Ground-state bootstrap of three planar rotors with antiferromagnetic coupling

The angles φⱼ have period 2π, and nⱼ = −i ∂/∂φⱼ has no cut-off. H = n₁² + n₂² + n₃² + V, with
  V = −2 cos φ₂ − 2 cos φ₃ + 2 cos(φ₁ − φ₃) + 2 cos(φ₂ − φ₃).
Bound the ground energy E₀ on both sides.

Bounds, including derived ones, are rounded outwards (lower ones down, upper ones up). Gaps and growth factors come from the printed numbers.

The ground state is invariant under (φ₁, φ₂, φ₃) → (−φ₁, −φ₂, −φ₃). For an angle θ, write i[H, θ] = 2κm with [θ, m] = i, and V′ = i[m, V]. The stationarity of m sin tθ is the recursion 2κt⟨m cos tθ m⟩ = ⟨V′ sin tθ⟩ − ½κt³⟨cos tθ⟩. For instance, at t = 1:
  θ = φ₁ − φ₃: κ = 2, m = 0.5n₁ − 0.5n₃, V′ = −sin φ₃ − 2 sin(φ₁ − φ₃) − sin(φ₂ − φ₃)
    ⟨m cos θ m⟩ = −0.25 + 0.125⟨cos φ₁⟩ − 0.25⟨cos(φ₁ − φ₃)⟩ − 0.125⟨cos(φ₁ − φ₂)⟩ − 0.125⟨cos(φ₁ − 2φ₃)⟩ + 0.25⟨cos(2φ₁ − 2φ₃)⟩ + 0.125⟨cos(φ₁ + φ₂ − 2φ₃)⟩
  θ = φ₂: κ = 1, m = n₂, V′ = 2 sin φ₂ − 2 sin(φ₂ − φ₃)
    ⟨m cos θ m⟩ = 0.5 − 0.25⟨cos φ₂⟩ − 0.5⟨cos φ₃⟩ − 0.5⟨cos 2φ₂⟩ + 0.5⟨cos(2φ₂ − φ₃)⟩
  θ = φ₂ − φ₃: κ = 2, m = 0.5n₂ − 0.5n₃, V′ = sin φ₂ − sin φ₃ − sin(φ₁ − φ₃) − 2 sin(φ₂ − φ₃)
    ⟨m cos θ m⟩ = −0.25 + 0.125⟨cos φ₂⟩ + 0.125⟨cos φ₃⟩ − 0.125⟨cos(φ₁ − φ₂)⟩ − 0.25⟨cos(φ₂ − φ₃)⟩ − 0.125⟨cos(2φ₂ − φ₃)⟩ − 0.125⟨cos(φ₂ − 2φ₃)⟩ + 0.125⟨cos(φ₁ + φ₂ − 2φ₃)⟩ + 0.25⟨cos(2φ₂ − 2φ₃)⟩

For a real periodic F, H is the local energy ε = (H exp F)/exp F plus a positive form in the operators ∂ⱼ − ∂ⱼF. Take
  F = 0.5 cos φ₂ + 0.6 cos φ₃ − 0.5 cos(φ₁ − φ₃) − 0.5 cos(φ₂ − φ₃)
  ∂₁F = 0.5 sin(φ₁ − φ₃)
  ∂₂F = −0.5 sin φ₂ + 0.5 sin(φ₂ − φ₃)
  ∂₃F = −0.6 sin φ₃ − 0.5 sin(φ₁ − φ₃) − 0.5 sin(φ₂ − φ₃)
  ε = −0.805 + 0.3 cos φ₁ − 1.2 cos φ₂ − 1.15 cos φ₃ + cos(φ₁ − φ₃) − 0.25 cos(φ₁ − φ₂) + 0.125 cos 2φ₂ + cos(φ₂ − φ₃) + 0.18 cos 2φ₃ − 0.3 cos(φ₁ − 2φ₃) − 0.25 cos(2φ₂ − φ₃) − 0.3 cos(φ₂ − 2φ₃) + 0.25 cos(2φ₁ − 2φ₃) + 0.25 cos(φ₁ + φ₂ − 2φ₃) + 0.25 cos(2φ₂ − 2φ₃)
A sum of squares proves ε ≥ −3.17, so E₀ ≥ −3.17.

At level L, an operator O combines products of up to L of V's exponentials, and of up to L − 1 with one nⱼ. Every state has ⟨O†O⟩ ≥ 0, and the ground state is stationary and has ⟨O†[H, O]⟩ ≥ 0 too. The least and greatest ⟨H⟩ that they allow bound E₀, by exactly checked semidefinite duals. The gap is from the lower bound to the best trial energy, relative to the energy gained from V, −E₀ ≈ 2.38.

L | operators | lower, from ⟨O†O⟩ alone | lower | upper | gap | seconds
1 | 12 | −2.90 | −2.72 | none | 0.14 | 0.1
2 | 62 | −2.430 | −2.398 | −1.14 | 0.0080 | 6

Trial states give E₀ ≤ −2.01 (a product state) and E₀ ≤ −2.379 (all |nⱼ| ≤ 9). With constraints left out at level 2:

restriction | lower | distance from the best trial energy grows by
⟨O†[H, O]⟩ ≥ 0 only at level 1, stationarity kept | −2.426 | ×2.5
no product of two exponentials | −2.456 | ×4.1
no new operator uses φ₁ − φ₃ | −2.51 | ×6.9
no new operator uses φ₂ | −2.429 | ×2.6
no new operator uses φ₂ − φ₃ | −2.419 | ×2.1

The constraints bound other means too. The last two columns are uncertified.

mean of | certified at level 2, with ⟨H⟩ ≤ the trial energy | an optimum of ⟨O†O⟩ ≥ 0 at level 1 | product state
cos(φ₁ − φ₃) | [−0.669, −0.608] | −0.67 | −0.56
cos(φ₂ − φ₃) | [−0.16, −0.01] | −0.23 | −0.046
cos φ₂ | [0.33, 0.50] | 0.44 | 0.42
cos φ₃ | [0.46, 0.59] | 0.50 | 0.58
n₁² | [0.259, 0.355] | 0.24 | 0.35
n₁n₂ | [−0.011, 0.030] | −0.016 | 0 within 10⁻⁴
n₃² | [0.407, 0.500] | 0.33 | 0.54

O = 0.9 sin φ₂ − sin φ₃ + 0.3 sin(φ₁ − φ₃) + 0.1 sin(φ₂ − φ₃) has zero mean, ⟨O[H, O]⟩ ≤ 0.936 and ⟨O²⟩ ≥ 1.344, so E₁ − E₀ ≤ 0.697 (diagonalization gives 0.441). The harmonic approximation min V + ½Σω, with min V ≈ −5 and ω ≈ 1.05, 2.00, 3.30, gives −1.825, which is provably too high.